Does a sum of classical squares stay positive?

(a) On the line, with [x, p] = i, let H be the Weyl-ordered operator with the symbol h = (x²/2 + p² − 2)² + (1/2)p². Prove or refute the claim H ≥ 0, and enclose E₀, the infimum of ⟨H⟩.
(b) As in (a), with h = (2x² + p² − 2)² + (1/2)p².

Bounds are rounded outwards (lower ones down, upper ones up). Gaps and percentages come from the rounded numbers as printed.

(a) Expanded, h = x⁴/4 + x²p² + p⁴ − 2x² − 7p²/2 + 4. Weyl ordering turns x²p² into px²p − 1/2. So H = p⁴ + px²p − (7/2)p² + (1/4)x⁴ − 2x² + 7/2.

H is real, so take ψ real. Products are reduced by parts: ∫fψψ′ = −½∫f′ψ², ∫fψ′ψ″ = −½∫f′ψ′² and ∫fψψ″ = ∫(½f″ψ² − fψ′²).

The squares
  ‖ψ″ − (1/2)x²ψ + 2ψ‖² = ⟨p⁴ + px²p − 4p² + (1/4)x⁴ − 2x² + 3⟩
  (1/2)‖ψ′‖² = ⟨(1/2)p²⟩
add up to ⟨H − 1/2⟩, so E₀ ≥ 1/2 = 0.5.

Mixing xψ′ into the squares does better:
  ‖ψ″ − (3/20)x²ψ + (21/50)xψ′ + (77/50)ψ‖² = ⟨p⁴ + (1191/2500)px²p − (7/2)p² + (9/400)x⁴ − (273/1000)x² + 1781/1250⟩
  (91/400)‖x²ψ + (98/65)xψ′ − (698/455)ψ‖² = ⟨(16807/32500)px²p + (91/400)x⁴ − (1727/1000)x² + 60377/56875⟩
  (21/3250)‖xψ′ − (2/21)ψ‖² = ⟨(21/3250)px²p + 23/34125⟩
These add up to ⟨H − 2659/2625⟩, so E₀ ≥ 2659/2625 > 1.012.

The state e^(−x²/4) has ⟨p⁴⟩ = 3/16, ⟨px²p⟩ = 3/4, ⟨p²⟩ = 1/4, ⟨x⁴⟩ = 3 and ⟨x²⟩ = 1, so E₀ ≤ 3/16 + 3/4 − 7/8 + 3/4 − 2 + 7/2 = 37/16 < 2.313.

So 1.012 ≤ E₀ ≤ 2.313, a gap of 127% of |E₀|. Numerically (uncertified) E₀ ≈ 1.0251. On the same scale the lower bounds 0.500 and 1.012 miss it by 51% and 1.3%, and the upper by 126%. The claim holds here. It can fail: the symbol x²p² gives px²p − 1/2, whose infimum is −1/4.

(b) Expanded, h = 4x⁴ + 4x²p² + p⁴ − 8x² − 7p²/2 + 4. So H = p⁴ + 4px²p − (7/2)p² + 4x⁴ − 8x² + 2.

The squares
  ‖ψ″ − 2x²ψ + (33/16)ψ‖² = ⟨p⁴ + 4px²p − (33/8)p² + 4x⁴ − (33/4)x² + 65/256⟩
  (5/8)‖ψ′ + (3/5)xψ‖² = ⟨(5/8)p² + (9/40)x² − 3/8⟩
  (1/40)‖xψ‖² = ⟨(1/40)x²⟩
add up to ⟨H − 543/256⟩, so E₀ ≥ 543/256 > 2.1210.

Mixing xψ′ into the squares does better:
  ‖ψ″ + 2x²ψ + (113/40)xψ′ + (53/40)ψ‖² = ⟨p⁴ + (6369/1600)px²p − (219/40)p² + 4x⁴ − (233/20)x² + 161/80⟩
  (31/1600)‖xψ′ + (51/31)ψ‖² = ⟨(31/1600)px²p + 51/2480⟩
  (79/40)‖ψ′ + (107/79)xψ‖² = ⟨(79/40)p² + (11449/3160)x² − 107/40⟩
  (17/632)‖xψ‖² = ⟨(17/632)x²⟩
These add up to ⟨H − 819/310⟩, so E₀ ≥ 819/310 > 2.6419.

The state e^(−2x²/3) has ⟨p⁴⟩ = 4/3, ⟨px²p⟩ = 3/4, ⟨p²⟩ = 2/3, ⟨x⁴⟩ = 27/64 and ⟨x²⟩ = 3/8, so E₀ ≤ 4/3 + 3 − 7/3 + 27/16 − 3 + 2 = 43/16 = 2.6875.

So 2.6419 ≤ E₀ ≤ 2.6875, a gap of 1.7% of |E₀|. Numerically (uncertified) E₀ ≈ 2.68736. On the same scale the lower bounds 2.1210 and 2.6419 miss it by 21% and 1.7%, and the upper by 0.0052%. The claim holds here.